How low can the lattice energy of rigid-ion YWN₃ be, over all crystal structures?

Ions are modelled as classical hard spheres with central point charges: Y³⁺ of radius 0.9 Å, W⁶⁺ of radius 0.6 Å and N³⁻ of radius 1.45 Å. Two ions that don't overlap have the energy Z_i Z_j/r, with r in Å, so the unit is e²/(4πε₀ Å), about 14.4 eV. The radii only define a model, which needn't reproduce a real compound. Bound E₀, the infimum of the Ewald energy per formula unit over all periodic arrangements with the composition YWN₃, at any density and with any cell.

Bounds are rounded outwards (lower ones down, upper ones up), and the separate crystals' energies up. Gaps come from the printed bounds, as does the final percentage saved, which is rounded up.

Onsager spreads each charge over its ion's surface. By Newton's theorem no pair energy changes, and the total with the self-energies Z²/(2R) is a nonnegative field energy. So E₀ ≥ −(9/0.9 + 36/0.6 + 27/1.45)/2 ≈ −(10 + 60 + 18.6207)/2 ≥ −44.4. Shells of like sign may overlap, since that only lowers their repulsion. So the cations' shells can grow by δ if the anions' shrink by δ. The best δ solves 9/(0.9 + δ)² + 36/(0.6 + δ)² = 27/(1.45 − δ)², and δ = 0.54 gives E₀ ≥ −(9/1.44 + 36/1.14 + 27/0.91)/2 ≈ −(6.25 + 31.5789 + 29.6703)/2 ≥ −33.75.

The contact distances are Y–Y 1.8, Y–W 1.5, Y–N 2.35, W–W 1.2, W–N 2.05, N–N 2.9, and the radius ratios are 0.62 and 0.41. Each structure type (or its antitype) below has its free parameters tuned within a range and is shrunk until ions touch. Only the nearest shells are listed.
type | N around Y | N around W | touching, to 0.5% | volume (Å³) | E, at most
tilted perovskite (c/a = 2.54) | 3 at 2.36, 6 at 2.90 | 6 at 2.05, 6 at 4.17 | Y–N, W–N, N–N | 64.2 | −27.57
cubic perovskite | 12 at 2.90, 24 at 5.02 | 6 at 2.05, 24 at 4.59 | W–N, N–N | 69.0 | −27.16
ilmenite (c/a = 3.22) | 6 at 2.36, 3 at 3.75 | 3 at 2.05, 3 at 2.13 | Y–N, W–N, N–N | 65.7 | −26.89
BaNiO₃ (c/a = 0.8) | 12 at 2.96–2.98, 15 at 5.11–5.12 | 6 at 2.05, 6 at 3.93 | W–N, N–N | 73.1 | −25.19
The first is R-3c (hexagonal axes) with a = 5.594 and c/a = 2.541, Y at (0, 0, 1/4), W at (0, 0, 0), N at (0.421, 0, 1/4). Separate crystals, YN (rock salt type, −6.69) + WN₂ (rutile type, −20.88), give −27.57.
The tilted perovskite type lies 6.18 above the better smearing bound. No shells overlap in it, so all of that is field energy.

More generally, replace each pair energy by a smooth h_ij(r) that is no larger beyond contact. If the matrix of Fourier transforms ĥ_ij(k) is positive semidefinite, the sum of h over all pairs and self-pairs is a sum of squares over k, so E₀ ≥ −[h_YY(0) + h_WW(0) + 3h_NN(0)]/2. A semidefinite program takes h_ij as a Gaussian-smoothed pair energy plus a polynomial in r² times a Gaussian, and interval arithmetic verifies it. Its dual is the relaxed optimum, a set of neighbour shells (uncertified, and counted only above 0.02 neighbours) that no crystal need have. Gaps are relative to the best lattice energy found.
method | N touching Y | N touching W | h_YY(0), h_WW(0), h_NN(0) | lower bound | gap | seconds (per Gaussian width)
ionic radii | – | – | 10.000, 60.000, 6.207 | −44.4 | 61% | –
shifted radii | – | – | 6.250, 31.579, 9.890 | −33.75 | 22% | –
degree 3 | 4.26 | 8.77 | 5.052, 23.993, 10.069 | −29.63 | 7.5% | 0.5
degree 7 | 3.68 | 7.92 | 4.917, 23.587, 9.706 | −28.82 | 4.5% | 0.8
degree 15 | 3.66 | 7.8 | 4.921, 23.603, 9.653 | −28.75 | 4.3% | 1.5
degree 23 | 3.66 | 7.79 | 4.9216, 23.6051, 9.6512 | −28.75 | 4.3% | 2.5
So −28.75 ≤ E₀ ≤ −27.57.

nearest shells | relaxed optimum | tilted perovskite type
Y around Y | 4.08 at 3.96, 5.29 at 6.22 | 6 at 4.01, 6 at 5.59
W around Y | 3.83 at 3.67, 6.58 at 5.90 | 6 at 3.44, 2 at 3.55
N around Y | 3.66 at 2.35, 6.69 at 4.05 | 3 at 2.36, 6 at 2.90
W around W | 11 at 3.38, 1.34 at 4.11 | 6 at 4.01, 6 at 5.59
N around W | 7.79 at 2.05, 17.1 at 3.73 | 6 at 2.05, 6 at 4.17
N around N | 12.3 at 2.90, 10.6 at 4.35 | 8 at 2.90, 2 at 3.45
Without the hard cores between like charges, the bound falls to −30.17, and the optimum has N–N pairs at 2.42.

So forming YWN₃ from the separate crystals above can save at most 4.3% of their lattice energy.